Quantum bond vibrations in a C₂₁H₁₅⁻ skeleton with two five-membered rings, one six-membered ring and one seven-membered ring

In a Su–Schrieffer–Heeger model without Coulomb terms, 22 π electrons in all, each of spin ½, move on 21 carbon atoms, bonded along 1–2–3–4–5–6–7–1, 3–11–12–13–14–15–16–12, 4–8–9–10–11, 9–17–18–19–20–21–17. The one-electron matrix h has −t on each of the 24 bonds, and each t is the coordinate of its own untruncated oscillator, with the potential (t − 1)²/κ and the quantum ω. In units of an unstrained bond's hopping, κ = 0.4 and ω = 0.2. Enclose the ground energy E, counted from the free oscillators' zero-point energy.

Bounds are rounded outwards (lower ones down, upper ones up), and both terms of a bond's energy are rounded so as to lower it. The tables' gaps come from the printed numbers.

At t = 1, det(x + h) = (x² + x − 1)²(x¹⁷ − 2x¹⁶ − 19x¹⁵ + 38x¹⁴ + 143x¹³ − 288x¹² − 544x¹¹ + 1118x¹⁰ + 1099x⁹ − 2366x⁸ − 1121x⁷ + 2680x⁶ + 472x⁵ − 1488x⁴ − 15x³ + 328x² − 17x − 20). The occupied Hückel levels are −2.462, −2.162, −2.044, −1.671, −1.449, −1.256, −1.038, −0.618, −0.618, −0.513, −0.425, which give −28.512. A Lewis structure that doubles 1–7, 2–3, 4–8, 5–6, 9–17, 11–12, 13–14, 15–16, 18–19, 20–21, at t = 1.4, gives E ≤ −10·2.4 = −24.

At any geometry the electrons' energy is at least −tr|X| + μ, with X = h − μ, and tr|X| ≤ tr(A + XA⁻¹X)/2 for every matrix A > 0. That is quadratic in the t's, so H lies above a set of softened harmonic oscillators. For μ = 0 and a diagonal A, each atom adds −A/2. A bond gains −ct², with c the mean of 1/A on its two atoms, and its ground energy is −c/(1 − κc) + (ω/2)(√(1 − κc) − 1).
A = 1.9, as in McClelland's bound, gives E ≥ −21·0.95 − 24(0.6667 + 0.0112) = −36.2196. Better, take A = 1.8 on the 15 atoms with two bonds and 2.2 on the six atoms with three bonds:
ten bonds of type 2–2: c = 5/9, 1 − κc = 7/9, energy −0.7143 − 0.0119
ten bonds of type 2–3: c = 50/99, 1 − κc = 79/99, energy −0.633 − 0.0107
four bonds of type 3–3: c = 5/11, 1 − κc = 9/11, energy −0.5556 − 0.0096
So E ≥ −(15·1.8 + 6·2.2)/2 − 10·0.7262 − 10·0.6437 − 4·0.5652 = −36.0598.

From above, relaxing the bonds to t = 1 + κp, with p the bond order, moves the levels to −3.01, −2.67, −2.54, −2.10, −1.80, −1.53, −1.29, −0.79, −0.79, −0.64, −0.54, at an elastic cost of 3.455. From the unrounded levels, that determinant gives E ≤ −31.961, and mixing in states with one phonon and one electron–hole pair gives E ≤ −32.058 (50 ms). The unrounded levels' HOMO–LUMO gap goes from 0.682 to 0.866. The tables give upper minus lower bound relative to the upper bound's gain over Hückel, here 3.546. The choice A = |X|, with μ at the Fermi level, makes the inequality exact at one geometry. At the relaxed one its diagonal is 1.64, 1.57, 1.90, 1.95, 1.55, 1.65, 1.59, 1.54, 1.95, 1.56, 1.91, 1.88, 1.57, 1.61, 1.61, 1.57, 1.88, 1.57, 1.61, 1.61, 1.57. The first two rows are worked above, and each later bound is a separate certificate with a full matrix A.
A | E ≥ | gap
a number | −36.2196 | 117%
by number of bonds | −36.0598 | 113%
|X| with every t ≈ 1.24 | −32.452 | 11%
|X| at the relaxed geometry | −32.423 | 10%
optimized (70 ms) | −32.401 | 9.7%

At the relaxed geometry the comparison potential touches the true one and is convex, so for classical nuclei that geometry is the global minimum (to 10⁻⁶ in energy). The optimized A leaves frequencies of 0.72 to 0.90 times ω. Against the determinant it loses 0.440, 3.1% of that in the potential's minimum and 96.9% in zero-point energy, while the phonon admixture gains 0.097. Uncertified:
bonds | Hückel p | relaxed t | mean t in the lower bound
1–2, 1–7 | 0.65 | 1.26 | 1.26
2–3 | 0.59 | 1.24 | 1.23
3–4 | 0.48 | 1.19 | 1.19
3–11 | 0.49 | 1.19 | 1.19
4–5 | 0.53 | 1.21 | 1.21
4–8 | 0.60 | 1.24 | 1.24
5–6 | 0.69 | 1.28 | 1.28
6–7 | 0.61 | 1.24 | 1.24
8–9 | 0.63 | 1.26 | 1.25
9–10 | 0.57 | 1.23 | 1.23
9–17 | 0.41 | 1.16 | 1.16
10–11 | 0.66 | 1.27 | 1.26
11–12 | 0.42 | 1.16 | 1.16
12–13, 12–16, 17–18, 17–21 | 0.58 | 1.23 | 1.23
13–14, 15–16, 18–19, 20–21 | 0.68 | 1.27 | 1.27
14–15, 19–20 | 0.62 | 1.25 | 1.24

one change | range of relaxed t | E ≥, relaxed A | E ≥, optimized A | E ≤ | gap
ω = 0.03 | as above | −32.031 | −32.030 | −31.977 | 1.5%
ω = 0.3 | as above | −32.653 | −32.610 | −32.099 | 14%
ω = 0.5 | as above | −33.114 | −33.015 | −32.172 | 23%
ω = 1 | as above | −34.265 | −33.961 | −32.314 | 43%
κ = 0.1 | 1.04 to 1.07 | −29.499 | −29.496 | −29.402 | 11%
κ = 0.2 | 1.08 to 1.14 | −30.479 | −30.471 | −30.289 | 10%
κ = 0.3 | 1.12 to 1.21 | −31.453 | −31.439 | −31.174 | 10%
κ = 1.2 | 1.44 to 1.87 | unstable | −39.987 | −39.095 | 8.4%
κ = 1.5 | 1.53 to 2.10 | unstable | −42.820 | −41.727 | 8.3%